The order of the low levels of HeH₃³⁺ (tall pyramid, R = 1.5 bohr)

Two electrons move in the continuum around fixed nuclei: He, H(2) and H(3) form an equilateral triangle of side R, and H(1) is 3R/2 from each of them, where R = 1.5. In atomic units Ĥ = h₁ + h₂ + 1/r₁₂, with h = −∇²/2 − 1/r_H(1) − 2/r_He − 1/r_H(2) − 1/r_H(3). Energies omit the nuclear repulsion, 1/1.5 + 2·2/1.5 + 2·1/2.25 + 2/2.25 ≈ 5.111. The point group is Cs, with H(1) at (−0.80, 1.47, 0), He at (−0.34, −0.73, 0), H(2) at (0.73, 0, 0.75) and H(3) at (0.73, 0, −0.75). Levels are numbered 1¹A′, 2¹A′, … in each sector. How much of their order can be proved?

Bounds are rounded outwards (lower ones down, upper ones up). Gaps come from the printed numbers.

The states of h below −1.01 are counted by the eigenvalues above 1 of its Birman–Schwinger kernel. Expanding that in 1540 Sturmians, with a bound on the rest, shows that eigenvalue number 14 is at most 0.931, so there are only 13: 9×a′ + 4×a″. Gaussian orbitals |i⟩ approximate those, and 5×a′ + 2×a″ more allow for correlation. Bounds on their residuals prove h ≥ Σ eᵢ|i⟩⟨i| − 1.01(1 − P), where P projects on all 20. These are the main ones used below, with their radius about the centre of charge, their mean inverse distance from each kind of centre (which shows where they sit) and their e:

orbital | √⟨r²⟩ | ⟨1/r_H(1)⟩ | ⟨1/r_He⟩ | ⟨1/r_H(2)⟩ | e
1a′ | 1.06 | 0.47 | 1.86 | 0.78 | −3.876
2a′ | 1.43 | 0.53 | 0.98 | 0.93 | −2.590
3a′ | 1.75 | 0.97 | 0.59 | 0.59 | −2.215
1a″ | 1.61 | 0.44 | 0.68 | 0.89 | −2.200
4a′ | 2.4 | 0.43 | 0.63 | 0.49 | −1.619

Without repulsion a configuration has its bare energy, the sum of its e. A state with an electron outside P is only known to lie above −3.876 − 1.01 = −4.886, a ceiling on every bound from these orbitals. Bazley's projection restores part of the repulsion: by Cauchy–Schwarz, 1/r₁₂ is at least the operator that is (Q r₁₂ Q)⁻¹ on a set Q of configurations and 0 elsewhere, so that replacement lowers every level. Here Q holds all 400 products, and the true Ĥ in the same space gives upper bounds (17 s). Each gap is relative to the level's distance below the one-electron ion at −3.875.

level | leading configuration (uncertified) | its bare energy | lower | upper | gap
1¹A′ | (1a′)² 93% | −3.876 − 3.876 = −7.752 | −6.773 | −6.700 | 2.6%
1³A′ | 1a′ 2a′ 97% | −3.876 − 2.590 = −6.466 | −5.889 | −5.871 | 0.90%
2¹A′ | 1a′ 2a′ 72% | −3.876 − 2.590 = −6.466 | −5.666 | −5.595 | 4.1%
2³A′ | 1a′ 3a′ 97% | −3.876 − 2.215 = −6.091 | −5.585 | −5.565 | 1.2%
3¹A′ | 1a′ 3a′ 77% | −3.876 − 2.215 = −6.091 | −5.524 | −5.476 | 3.0%
1³A″ | 1a′ 1a″ 98% | −3.876 − 2.200 = −6.076 | −5.517 | −5.491 | 1.6%
1¹A″ | 1a′ 1a″ 94% | −3.876 − 2.200 = −6.076 | −5.428 | −5.371 | 3.8%
3³A′ | 1a′ 4a′ 96% | −3.876 − 1.619 = −5.495 | −5.025 | −5.000 | 2.2%
4¹A′ | 1a′ 4a′ 91% | −3.876 − 1.619 = −5.495 | −4.973 | −4.919 | 5.2%

The same calculation puts every other level at −4.886 or above, so exactly 5·1 + 4·3 = 17 states lie lower, counting each level's spin and spatial degeneracy. The proved order is 1¹A′ < 1³A′ < 2¹A′ < 2³A′ < {3¹A′, 1³A″} < 1¹A″ < 3³A′ < 4¹A′, with overlapping enclosures in braces.

Separate Temple–Lehmann bounds with correlated Gaussians narrow 1¹A′ to [−6.7094746, −6.7094432], 1³A′ to [−5.874273, −5.873976], 2¹A′ to [−5.60743, −5.60685], 3¹A′ to [−5.48764, −5.48683] and 1³A″ to [−5.495808, −5.495607]. That sharpens the order to 1¹A′ < 1³A′ < 2¹A′ < 2³A′ < 1³A″ < 3¹A′ < 1¹A″ < 3³A′ < 4¹A′.

Where one configuration makes up at least half of both a triplet and a singlet of the same symmetry, the best of these enclosures test Hund's rule. The means are those of the pure configuration in each spin:

configuration | levels | ⟨r₁₂⟩ | ⟨1/r₁₂⟩ | singlet − triplet | lower level
1a′ 2a′ | 1³A′, 2¹A′ | 1.86, 1.49 | 0.616, 0.950 | [0.266546, 0.267423] | triplet
1a′ 3a′ | 2³A′, 3¹A′ | 2.11, 1.93 | 0.545, 0.653 | [0.07736, 0.09817] | triplet
1a′ 1a″ | 1³A″, 1¹A″ | 1.90, 1.66 | 0.605, 0.771 | [0.067607, 0.124808] | triplet
1a′ 4a′ | 3³A′, 4¹A′ | 2.30, 2.21 | 0.514, 0.627 | [0.027, 0.106] | triplet